Temple and Schur bounds for Fe₃ as a triangle

Sites 1, 2 are Fe²⁺ (s = 2); site 3 is Fe³⁺ (s = 5/2). H = Σ J Sᵢ·Sⱼ over 3 bonds (model values, cm⁻¹):
J = 11 on 2–3
J = 8 on 1–3
J = −2 on 1–2
Bound E(S), the lowest energy of total spin S, and find the ground state's spin.

Bounds are rounded outwards (lower ones down, upper ones up), and the squared elements w and the terms of Schur's sum are rounded up. Errors and differences come from the printed numbers.

With S(…) summing spins, H is H₀ = −2 S₁·S₂ + 8 S(1,2)·S₃ plus V = 3 S₂·S₃. If S(1,2) has spin a, H₀ has Kambe's levels ε = −5 a(a+1) + 4 S(S+1) − 23. Also 3 S₂·S₃ ≥ −3×2×(5/2 + 1) = −21.

By Weyl, a sector's nth level is at least its nth ε − 21; ρ is this bound for n = 2. Its first Kambe state has ⟨H⟩ = η ≥ E, where each bond of V adds J × projection factors × the dot product of the groups it joins. V's squared elements w to other states follow from 6j symbols, and only nonzero ones are listed. Temple gives E ≥ η − Σw/(ρ − η) if η < ρ. The Schur complement gives E ≥ L if L < ρ and Σ w/(ε − 21 − L) ≤ η − L.

S = 3/2, 4 multiplets: a = 4 at ε = −108, 3 at −68, 2 at −38, 1 at −18.
  η = −108 + 3×(1/2)×(−25/2) = −126.75, and ρ = −89.
  To a = 3 at −68: w = 3²×135/112 < 10.85
  Temple: E ≥ −126.75 − 10.85/37.75 ≥ −127.038.
  Schur: L = −127.036 works, as 10.85/38.036 ≤ 0.2853 ≤ 0.286.

S = 5/2, 5 multiplets: a = 4 at ε = −88, 3 at −48, 2 at −18, 1 at 2, …
  η = −88 + 3×(1/2)×(−10) = −103, and ρ = −69.
  To a = 3 at −48: w = 3²×20/7 < 25.72
  Temple: E ≥ −103 − 25.72/34 ≥ −103.757.
  Schur: L = −103.741 works, as 25.72/34.741 ≤ 0.7404 ≤ 0.741.

Diagonalization certifies −126.986723 ≤ E(3/2) ≤ −126.986722. Errors from that upper end, relative to η − E ≈ −126.75 + 126.986722 = 0.236722, with Schur and Ritz keeping the lowest Kambe states exactly:
  Weyl: ≥ −129 (850%)
  Temple: ≥ −127.038 (22%)
  1 state: ≥ −127.036 (21%), ≤ −126.75 (100%)
  2 states: ≥ −126.98711 (0.16%), ≤ −126.9846 (0.90%)
  3 states: ≥ −126.986726 (<0.01%), ≤ −126.986710 (<0.01%)
Second-order perturbation theory, −126.75 − 10.85/40 ≈ −127.021, is too low by 14% of η − E.

For other spins Weyl gives E(1/2) ≥ −101 from a = 3, E(7/2) ≥ −81 from a = 4, E(9/2) ≥ −45 from a = 4, and no less for the rest. So S = 3/2 is lowest, by between −103.741 + 126.986722 = 23.245722 and −103 + 126.986723 = 23.986723 cm⁻¹.